Ground-state bootstrap of two coupled Kerr oscillators with two-photon driving

Bosonic modes a and b have, with no cut-off on the number of quanta,
  H = a†²a² + 3(a†² + a²) + 2b†²b² − 3b†b − 2(b†² + b²) + 0.5(a†b†a + a†ab).
Bound its lowest eigenvalue E₀ on both sides.

Bounds, including derived ones, are rounded outwards (lower ones down, upper ones up). Widths and growth factors come from the printed numbers, and keep two significant digits.

Means are taken in a ground state, averaged over a → −a and complex conjugation, so they are real. The equations of motion are
  [a, H] = 2a†a² + 0.5b†a + 0.5ab + 6a†
  [b, H] = 4b†b² + 0.5a†a − 4b† − 3b
Stationarity, ⟨[O, H]⟩ = 0, gives
  O = b: 4⟨b†b²⟩ + 0.5⟨a†a⟩ − 7⟨b⟩ = 0
  O = a²: 4⟨a†a³⟩ + ⟨a²b⟩ + ⟨b†a²⟩ + 2⟨a²⟩ + 12⟨a†a⟩ + 6 = 0
  O = b²: 8⟨b†b³⟩ + ⟨a†ab⟩ − 2⟨b²⟩ − 8⟨b†b⟩ − 4 = 0
  O = a†ab: 4⟨a†b†ab²⟩ + 0.5⟨a†²a²⟩ − 6⟨a²b⟩ + 6⟨b†a²⟩ − 7⟨a†ab⟩ + 0.5⟨a†a⟩ = 0
No operator lowers the ground energy, so ⟨O†[H, O]⟩ ≥ 0:
  O = a: −2⟨a†²a²⟩ − ⟨a†ab⟩ − 6⟨a²⟩ ≥ 0
  O = a†: 2⟨a†²a²⟩ + ⟨a†ab⟩ + 6⟨a²⟩ + 4⟨a†a⟩ + ⟨b⟩ ≥ 0
  O = b: −4⟨b†²b²⟩ − 0.5⟨a†ab⟩ + 4⟨b²⟩ + 3⟨b†b⟩ ≥ 0
  O = b†: 4⟨b†²b²⟩ + 0.5⟨a†ab⟩ − 4⟨b²⟩ + 5⟨b†b⟩ − 3 ≥ 0
  O = a†a: −12⟨a²⟩ ≥ 0
  O = a†b: 2⟨a†²b†a²b⟩ − 4⟨a†b†²ab²⟩ − 0.5⟨a†²a²b⟩ + ⟨a†b†ab²⟩ + 6⟨b†a²b⟩ + 4⟨a†ab²⟩ + 7⟨a†b†ab⟩ − 4⟨b†²b²⟩ − ⟨a†ab⟩ + ⟨b†b²⟩ + 4⟨b²⟩ + 3⟨b†b⟩ ≥ 0

By themselves, squares O†O with O above degree 2 add nothing, since their leading terms can't cancel. They count in the rows that impose both ⟨O†O⟩ ≥ 0 and ⟨O†[H, O]⟩ ≥ 0. The table has the least and greatest ⟨H⟩ that the constraints allow, for all O up to a degree, from exactly checked semidefinite duals. The width between them is relative to 0.510, the best upper bound's gain over the best coherent state, whose energy is about −19.754.

constraints | free moments | lower | upper | width | seconds
squares only | 21 | −20.402 | none | — | 0.02
both, degree 2 | 30 | −20.402 | −6.970 | 26 | 0.06
both, degree 3 | 67 | −20.349 | −12.190 | 16 | 0.3
both, degree 4 | 124 | −20.264406 | −20.233 | 0.062 | 3
both, degree 5 | 205 | −20.264317931 | −20.2630 | 0.0026 | 39

A trial state with 30 oscillator states a mode gives E₀ ≤ −20.264317921. With constraints left out at degree 4, each bound's distance from the opposite end of the best interval, [−20.264317931, −20.264317921], grows by the factor in brackets:

restriction | lower | upper
O above degree 2 only annihilates | −20.364 (×1100) | −12.113 (×260)
O above degree 2 has at most one creation operator | −20.2685 (×47) | −16.669 (×110)
no O above degree 2 mixes modes | −20.2688 (×51) | −14.773 (×180)
⟨O†[H, O]⟩ ≥ 0 only to degree 3, stationarity kept | −20.26468 (×4.1) | −20.176 (×2.8)
⟨O†O⟩ only to degree 3 | −20.284 (×220) | −13.157 (×230)

With ⟨H⟩ at most the trial state's energy, the constraints bound other means, beside uncertified values.

mean of | certified at degree 4 | an optimum with squares only
a†a | [3.79498, 3.79542] | 3.84
b†b | [2.23171, 2.23179] | 2.25
a†²a² | [13.9719, 13.9745] | 13.79
a†² + a² | [−7.46074, −7.46011] | −7.41
a†b†ab | [8.6008, 8.6020] | 8.73

The best coherent state, rounded to a = 1.9i and b = −1.4, gives E₀ ≤ −19.718. The ratio ⟨a†²a²⟩/⟨a†a⟩² is in [0.9699, 0.9704], so the number distribution is narrower than Poisson's. The covariance of a†a and b†b is positive, in [0.1302, 0.1328].